A sum of squares for a multi-spin Ising model in a transverse field on an infinite decorated chain of three sites per cell

Each site has a spin ½ with Pauli matrices X, Y, Z, and a string is a product of these. H is the sum of h over all shifts of the site numbers by multiples of 3. Enclose the ground-state energy per cell, e₀, for
  (a) h = −2Z₁Z₂Z₃ − 4Z₁Z₂Z₄ − 4Z₂Z₄Z₆ − 5X₁ − 5X₂ − 2X₃
  (b) h = 3Z₁Z₂Z₃ − 2Z₁Z₂Z₄ + 3Z₂Z₄Z₆ − 2X₁ − 3X₂ − 2X₃

Bounds are rounded outwards (lower ones down, upper ones up). Unless stated otherwise, percentages come from the rounded numbers as printed.

(a) Giving each term its own lowest eigenvalue, e₀ ≥ −22. The aim is to write the energy as a constant plus squares A†A, whose means cannot be negative. H is unchanged by shifts. Average the ground state over them, and write ≃ between operators that then have equal means. In A†A, two strings with real coefficients leave a cross term only if they commute, and a relative factor i reverses that. Take
  A₁ = 3 − Z₁Z₂Z₃ − 2X₃ − Z₃Z₄
    A₁² = 15 − 6Z₁Z₂Z₃ − 12X₃ − 6Z₃Z₄ + 2Z₁Z₂Z₄
  A₂ = 8 − 4Z₄Z₅Z₇ − 7X₄ − iY₁Z₂Z₄ − 2iZ₂Y₄Z₆ + iZ₄Z₅Y₇
    A₂†A₂ = 135 − 64Z₄Z₅Z₇ − 112X₄ + 16Z₂X₄Z₅Z₆Z₇ − 8X₇ + 14Y₁Z₂Y₄ − 28Z₂Z₄Z₆ − 14Y₄Z₅Y₇ − 2Y₁Z₂Z₅Y₇ ≃ 135 − 64Z₁Z₂Z₄ − 120X₁ + 16Z₂X₄Z₅Z₆Z₇ − 28Z₂Z₄Z₆ − 2Y₁Z₂Z₅Y₇
  A₃ = 4 − 6X₂ − 2iZ₁Y₂Z₃ − 2iZ₁Y₂Z₄ − iZ₂Z₄Y₆
    A₃†A₃ = 61 − 48X₂ − 24Z₁Z₂Z₃ − 24Z₁Z₂Z₄ + 12Y₂Z₄Y₆ + 8Z₃Z₄
  A₄ = 8 − 8Z₂Z₄Z₆ − 6X₂ + 3iZ₂Z₄Y₆ + 2iY₄Z₅Z₇
    A₄†A₄ = 177 − 128Z₂Z₄Z₆ − 96X₂ − 48X₆ − 32Z₂X₄Z₅Z₆Z₇ − 36Y₂Z₄Y₆ ≃ 177 − 128Z₂Z₄Z₆ − 96X₂ − 48X₃ − 32Z₂X₄Z₅Z₆Z₇ − 36Y₂Z₄Y₆
Let W = 4A₁² + 2A₂†A₂ + 3A₃†A₃ + A₄†A₄, and compare it with the energy term by term:
operator | coefficient in W | in 48h
Z₁Z₂Z₃ | 4·(−6) + 3·(−24) = −96 | −96
Z₁Z₂Z₄ | 4·2 + 2·(−64) + 3·(−24) = −192 | −192
Z₂Z₄Z₆ | 2·(−28) − 128 = −184 | −192
X₁ | 2·(−120) = −240 | −240
X₂ | 3·(−48) − 96 = −240 | −240
X₃ | 4·(−12) − 48 = −96 | −96
Z₃Z₄ | 4·(−6) + 3·8 = 0 | 0
Z₂X₄Z₅Z₆Z₇ | 2·16 − 32 = 0 | 0
Y₁Z₂Z₅Y₇ | 2·(−2) = −4 | 0
Y₂Z₄Y₆ | 3·12 − 36 = 0 | 0
1 | 4·15 + 2·135 + 3·61 + 177 = 690 | 0
So 48h ≃ W − 690 − 8Z₂Z₄Z₆ + 4Y₁Z₂Z₅Y₇. As ⟨W⟩ ≥ 0 and no string's mean exceeds 1 in size, e₀ ≥ (−690 − 8 − 4)/48 = −117/8 = −14.625.

For an upper bound, start from the state with X₁ = X₂ = X₃ = 1, repeated every three sites. With c = cos θ and s = sin θ, U = exp(iθG/2) has U†PU = cP + i·sPG if P anticommutes with G. Apply U, with all its repeats, in turn for
  G = Z₂Y₄Z₆, c₁ = 24/25, s₁ = 7/25
  G = Z₁Y₂Z₄, c₂ = 24/25, s₂ = 7/25
Only products of the fixed strings have nonzero means in the starting state, so ⟨Z₁Z₂Z₃⟩ = 0, ⟨Z₁Z₂Z₄⟩ = c₁s₂ = 168/625, ⟨Z₂Z₄Z₆⟩ = s₁c₂ = 168/625, ⟨X₁⟩ = c₁c₂² = 13824/15625, ⟨X₂⟩ = c₁c₂ = 576/625, ⟨X₃⟩ = c₁ = 24/25. This gives ⟨h⟩ = −4·(168/625) − 4·(168/625) − 5·(13824/15625) − 5·(576/625) − 2·(24/25) ≤ −13.1020.

Hence −14.625 ≤ e₀ ≤ −13.1020, a gap of 12% of the trial energy's depth below the spectrum's mean (at 0). A ring of 12 sites gives −13.552 (uncertified). Of the unrounded lower bound's slack in that ring, in shares rounded to add up, the squares in turn hold 19%, 23%, 21%, 20%, and the leftover terms 17%.

(b) Term by term, e₀ ≥ −15. Average as before. Take
  A₁ = 8 + 5Z₂Z₄Z₆ − 5X₆ − 2iY₂Z₄Z₆ + 2iY₄Z₅Z₇ + Z₆Z₇
    A₁†A₁ = 123 + 80Z₂Z₄Z₆ − 80X₆ + 16Z₆Z₇ − 20X₂ + 20Z₂X₄Z₅Z₆Z₇ + 10Z₂Z₄Z₇ + 20Y₂Z₄Y₆ ≃ 123 + 80Z₂Z₄Z₆ − 80X₃ + 16Z₃Z₄ − 20X₂ + 20Z₂X₄Z₅Z₆Z₇ + 10Z₂Z₄Z₇ + 20Y₂Z₄Y₆
  A₂ = 2 + Z₂Z₄Z₆ − 2X₄ − iY₄Z₅Z₇
    A₂†A₂ = 10 + 4Z₂Z₄Z₆ − 8X₄ − 2Z₂X₄Z₅Z₆Z₇ − 4Z₄Z₅Z₇ ≃ 10 + 4Z₂Z₄Z₆ − 8X₁ − 2Z₂X₄Z₅Z₆Z₇ − 4Z₁Z₂Z₄
  A₃ = 10 + 6Z₁Z₂Z₃ − 2Z₁Z₂Z₄ − 5X₂ + 2iZ₂Z₄Y₆
    A₃†A₃ = 169 + 120Z₁Z₂Z₃ − 40Z₁Z₂Z₄ − 100X₂ − 24Z₃Z₄ − 20Y₂Z₄Y₆
Let W = A₁†A₁ + 10A₂†A₂ + A₃†A₃:
operator | in W | in 40h
Z₁Z₂Z₃ | 120 | 120
Z₁Z₂Z₄ | 10·(−4) − 40 = −80 | −80
Z₂Z₄Z₆ | 80 + 10·4 = 120 | 120
X₁ | 10·(−8) = −80 | −80
X₂ | −20 − 100 = −120 | −120
X₃ | −80 | −80
Z₃Z₄ | 16 − 24 = −8 | 0
Z₂X₄Z₅Z₆Z₇ | 20 + 10·(−2) = 0 | 0
Z₂Z₄Z₇ | 10 | 0
Y₂Z₄Y₆ | 20 − 20 = 0 | 0
1 | 123 + 10·10 + 169 = 392 | 0
So 40h ≃ W − 392 + 8Z₃Z₄ − 10Z₂Z₄Z₇. Thus e₀ ≥ (−392 − 8 − 10)/40 = −41/4 = −10.25.

For an upper bound, take these blocks side by side (unnormalized, with Z = 1 on ↑), repeated every three sites:
  |↑⟩ + 7|↓⟩ on site 1, with ⟨X₁⟩ = 7/25, ⟨Z₁⟩ = −24/25
  5|↑⟩ + |↓⟩ on site 2, with ⟨X₂⟩ = 5/13, ⟨Z₂⟩ = 12/13
  5|↑⟩ + |↓⟩ on site 3, with ⟨X₃⟩ = 5/13, ⟨Z₃⟩ = 12/13
A term's mean is the product of its parts' means in the blocks. This gives ⟨h⟩ = 3·(−24/25)·(12/13)·(12/13) − 2·(−24/25)·(12/13)·(−24/25) + 3·(12/13)·(−24/25)·(12/13) − 2·(7/25) − 3·(5/13) − 2·(5/13) ≤ −9.0924.

Hence −10.25 ≤ e₀ ≤ −9.0924, a gap of 13% of the trial energy's depth below the spectrum's mean (at 0). A ring of 12 sites gives −9.224. The squares hold 23%, 30%, 37%, and the leftover terms 10%.